He⁺ in a spherical cavity with a harmonic potential: Temple and Lehmann bounds

In atomic units, H = −½∇² − 2/r + 0.125r² acts in the 3D continuum region r < 3, with ψ = 0 at r = 3. Enclose E, the lowest level with ℓ = 1. Levels are counted within that sector.

Bounds, including intermediate ones, are rounded outwards (lower ones down, upper ones up). Gaps and percentages come from the printed numbers.

If E < ρ ≤ E₂, the second level, then (H − E)(H − ρ) ≥ 0. That gives Temple's E ≥ ⟨H⟩ − variance/(ρ − ⟨H⟩) whenever ⟨H⟩ < ρ. The term 0.125r² is at least 0. Removing the wall at r = 3 lowers every level, to the Coulomb level n = 1 + 2 = 3, so E₂ ≥ −2²/(2·3²) ≥ −0.2223. A share 0.39 of the kinetic energy holds −2/r above its level n = 2, −0.5/0.39. The other 0.61 sees the empty cavity, whose second level exceeds 3.315, so E₂ ≥ 0.61·3.315 − 0.5/0.39 ≥ 0.7400. The tangent 2/r ≤ (27/32)/r² + 32/27 turns the empty cavity's Bessel order 3/2 into 3/4. That function's second positive zero exceeds 6.652, so E₂ ≥ 6.652²/18 − 32/27 ≥ 1.273. Rounding down, take ρ = 1.2.

Put r = 3x and write the radial function as r f(x). On 0 < x < 1,
  Hf = [−4x f″ − 16f′ − (48 − 81x³)f]/(72x).
The measure is x⁴ dx, and f needs f(1) = 0. The first three basis functions are
  f₁ = 1 − x,  Hf₁ = −(4/9)/x + 2/3 + (9/8)x² − (9/8)x³
  f₂ = x − x²,  Hf₂ = −(2/9)/x − 1/9 + (2/3)x + (9/8)x³ − (9/8)x⁴
  f₃ = x² − x³,  Hf₃ = −5/9 + (1/3)x + (2/3)x² + (9/8)x⁴ − (9/8)x⁵
i, j | ⟨fᵢ, fⱼ⟩ | ⟨fᵢ, Hfⱼ⟩ | ⟨Hfᵢ, Hfⱼ⟩
1, 1 | 1/105 | 1/224 | 72553/5987520
1, 2 | 1/168 | 253/60480 | 332147/23950080
2, 2 | 1/252 | 49/11880 | 515539/31135104
1, 3 | 1/252 | 299/83160 | 748073/51891840
2, 3 | 1/360 | 409/110880 | 1862129/103783680
3, 3 | 1/495 | 7411/2162160 | 524401/25945920

Alone, f₁ has ⟨H⟩ = 15/32 ≈ 0.469 and variance 1.053. Subtracting 1.053/0.731 ≈ 1.44 gives E ≥ −0.98.
The 2×2 secular equation 95040ε² − 289584ε + 36781 = 0 has roots 0.13281 and 2.9142 (rounded up), so E ≤ 0.13281. Lehmann's vector, which maximizes the Temple bound, is near
  f = 4f₁ − 3f₂ = 4 − 7x + 3x²,
  Hf = −(10/9)/x + 3 − 2x + (9/2)x² − (63/8)x³ + (27/8)x⁴,
with ⟨H⟩ = 113/627 ≈ 0.1802 and variance 0.18994. Subtracting 0.18994/1.0198 ≈ 0.1863 gives E ≥ −0.007.
The 3×3 secular equation ε³ − 9.349213ε² + 15.86208ε − 1.330678 ≈ 0 has roots 0.088459, 2.1011 and 7.1598 (rounded up), so E ≤ 0.088459. Lehmann's vector is near
  f = 10f₁ − 17f₂ + 8f₃ = 10 − 27x + 25x² − 8x³,
  Hf = −(2/3)/x + 37/9 − (26/3)x + (199/12)x² − (243/8)x³ + (225/8)x⁴ − 9x⁵,
with ⟨H⟩ = 3229/36348 ≈ 0.088836 and variance 0.01069. Subtracting 0.01069/1.111 ≈ 0.009622 gives E ≥ 0.07921.

More polynomials close the gap, which is given relative to Δ = E₂ − E ≈ 2.00:
functions | Ritz upper | Temple with Ritz's vector | Lehmann lower | gap/Δ | seconds
1 | 0.5 | −1.0 | −1.0 | 0.75 | 0.001
2 | 0.14 | −0.21 | −0.01 | 0.075 | 0.002
3 | 0.0885 | 0.0712 | 0.0802 | 0.0042 | 0.004
4 | 0.087537 | 0.087512 | 0.087514 | 1.2e-5 | 0.004
6 | 0.0875344 | 0.0875322 | 0.0875330 | 7.0e-7 | 0.007
8 | 0.0875343350 | 0.0875343317 | 0.0875343337 | 6.5e-10 | 0.01

The lower bound that each floor gives, with three functions (the last is min Hψ/ψ for a polynomial with one node):
floor | ρ | Lehmann
free atom | −0.2223 | no bound
shared kinetic energy | 0.74 | 0.07376
inverse-square tangent | 1.273 | 0.08086
local energy | 2.08 | 0.08582
At ρ = 1.2, raising the lower bound from 0.0802 to 0.0875343337 closes 88% of the 3-function gap.

The sector's lowest level of H + g/r is concave in g, with slope ⟨1/r⟩. Local-energy bounds put it above 0.1671 at g = 0.1, above 0.0068 at g = −0.1 and below 0.0876 at g = 0. The two chords give 0.795 ≤ ⟨1/r⟩ ≤ 0.808.